The second gap of the optical superlattice −10 cos 2x − 6 cos 4x + 10 cos 6x

An atom on the infinite line has H = −d²/dx² + V with V = −10 cos 2x − 6 cos 4x + 10 cos 6x, of period π, in recoil units. Bound the gap between bands 2 and 3.

Bounds are rounded outwards (lower ones down, upper ones up). Percentages, and bounds on the gap for this V, come from the printed numbers.

V is even, so by Floquet theory gap n lies between the levels aₙ and bₙ that grow out of cos nx and sin nx. Here they are a₂ and b₂, of period π. Subdividing the period proves V ≥ v = −14.2, against −26 from the amplitudes alone.

a₂ is the second level among 1, cos 2x, cos 4x, …, where
V × 1 = −10 cos 2x − 6 cos 4x + 10 cos 6x
V cos 2x = −5 − 3 cos 2x − 3 cos 6x + 5 cos 8x
V cos 4x = −3 − 5 cos 6x − 3 cos 8x + 5 cos 10x
V cos 6x = 5 − 3 cos 2x − 5 cos 4x − 5 cos 8x − 3 cos 10x + 5 cos 12x
Twice the mean of f(H − E)g, for f and g up to cos 6x, is the matrix

  [−2E, −10, −6, 10]
  [−10, 1 − E, 0, −3]
  [−6, 0, 16 − E, −5]
  [10, −3, −5, 36 − E]

At E = 5.76 its pivots in Gaussian elimination (exact in sign) are −11.5, 3.92, 6.45 and −0.252. As two are negative, min–max gives a₂ < 5.76. On the omitted waves H − E ≥ q² + v − E, where q ≥ 8 is the wave number. So the Schur complement is at least the matrix minus Σ uuᵀ/(q² + v − E), with u each wave's column of couplings. For the lower bound take E = 5.45:

omitted | u | denominator
cos 8x | (0, 5, −3, −5) | 64 − 14.2 − 5.45 = 44.35
cos 10x | (0, 0, 5, −3) | 100 − 14.2 − 5.45 = 80.35
cos 12x | (0, 0, 0, 5) | 144 − 14.2 − 5.45 = 124.35

The entries that change are
(2, 2): −4.45 − 25/44.35 ≈ −5.014
(2, 3): 0 + 15/44.35 ≈ 0.338
(2, 4): −3 + 25/44.35 ≈ −2.436
(3, 3): 10.55 − 9/44.35 − 25/80.35 ≈ 10.036
(3, 4): −5 − 15/44.35 + 15/80.35 ≈ −5.152
(4, 4): 30.55 − 25/44.35 − 9/80.35 − 25/124.35 ≈ 29.673

The pivots become −10.9, 4.16, 5.13 and 0.231. As only one is negative, a₂ ≥ 5.45.

b₂ is the lowest level among sin 2x, sin 4x, sin 6x, …, where
V sin 2x = 3 sin 2x − 10 sin 4x − 3 sin 6x + 5 sin 8x
V sin 4x = −10 sin 2x − 5 sin 6x − 3 sin 8x + 5 sin 10x
V sin 6x = −3 sin 2x − 5 sin 4x − 5 sin 8x − 3 sin 10x + 5 sin 12x
V sin 8x = 5 sin 2x − 3 sin 4x − 5 sin 6x − 5 sin 10x − 3 sin 12x + 5 sin 14x
Up to sin 8x the matrix is

  [7 − E, −10, −3, 5]
  [−10, 16 − E, −5, −3]
  [−3, −5, 36 − E, −5]
  [5, −3, −5, 64 − E]

At E = −0.27 its pivots are 7.27, 2.51, 1.91 and −10.0. As one is negative, b₂ < −0.27. For the lower bound take E = −0.36:

omitted | u | denominator
sin 10x | (0, 5, −3, −5) | 100 − 14.2 + 0.36 = 86.16
sin 12x | (0, 0, 5, −3) | 144 − 14.2 + 0.36 = 130.16
sin 14x | (0, 0, 0, 5) | 196 − 14.2 + 0.36 = 182.16

The entries that change are
(2, 2): 16.36 − 25/86.16 ≈ 16.06984
(2, 3): −5 + 15/86.16 ≈ −4.82591
(2, 4): −3 + 25/86.16 ≈ −2.70984
(3, 3): 36.36 − 9/86.16 − 25/130.16 ≈ 36.06347
(3, 4): −5 − 15/86.16 + 15/130.16 ≈ −5.05885
(4, 4): 64.36 − 25/86.16 − 9/130.16 − 25/182.16 ≈ 63.86345

The pivots become 7.36, 2.48, 2.92 and 7.57. As none is negative, b₂ ≥ −0.36.

So 5.72 ≤ a₂ − b₂ ≤ 6.12. With other numbers of waves in each sector:

waves | b₂ | a₂ | uncertainty/gap | time
2 | [−0.9, 0.6] | [1.1, 7.6] | 136% | 3 ms
3 | [−0.36, −0.22] | [4.4, 6.8] | 43% | 3 ms
4 | [−0.353, −0.276] | [5.45, 5.76] | 6.6% | 2 ms
5 | [−0.3436, −0.3372] | [5.528, 5.555] | 0.57% | 3 ms
6 | [−0.342925, −0.342864] | [5.5320, 5.5407] | 0.15% | 3 ms
7 | [−0.342925, −0.342873] | [5.53298, 5.53350] | 0.0097% | 3 ms
8 | [−0.3429226, −0.3429187] | [5.533025, 5.533054] | 0.00056% | 3 ms

The gap therefore lies in [5.8759437, 5.8759766].

Perturbatively, a₂ − b₂ is about twice the amplitude for scattering from wave number −2 to 2. Keeping only forward steps:
−2 → 0 → 2: (−5)×(−5)/4 ≈ 6.25
−2 → 2: −3
Twice their sum is about 6.50, which is 1.11 times the true value.

Changing one amplitude:

amplitude of cos 6x | a₂ − b₂
−10 | [−0.0208, −0.0207]
0 | [3.34, 3.35]
5 | [4.85, 4.86]
10 | [5.87, 5.88]
20 | [6.76, 6.77]
30 | [6.98, 6.99]

The change of sign proves that gap 2 closes for some amplitude between −10 and 0.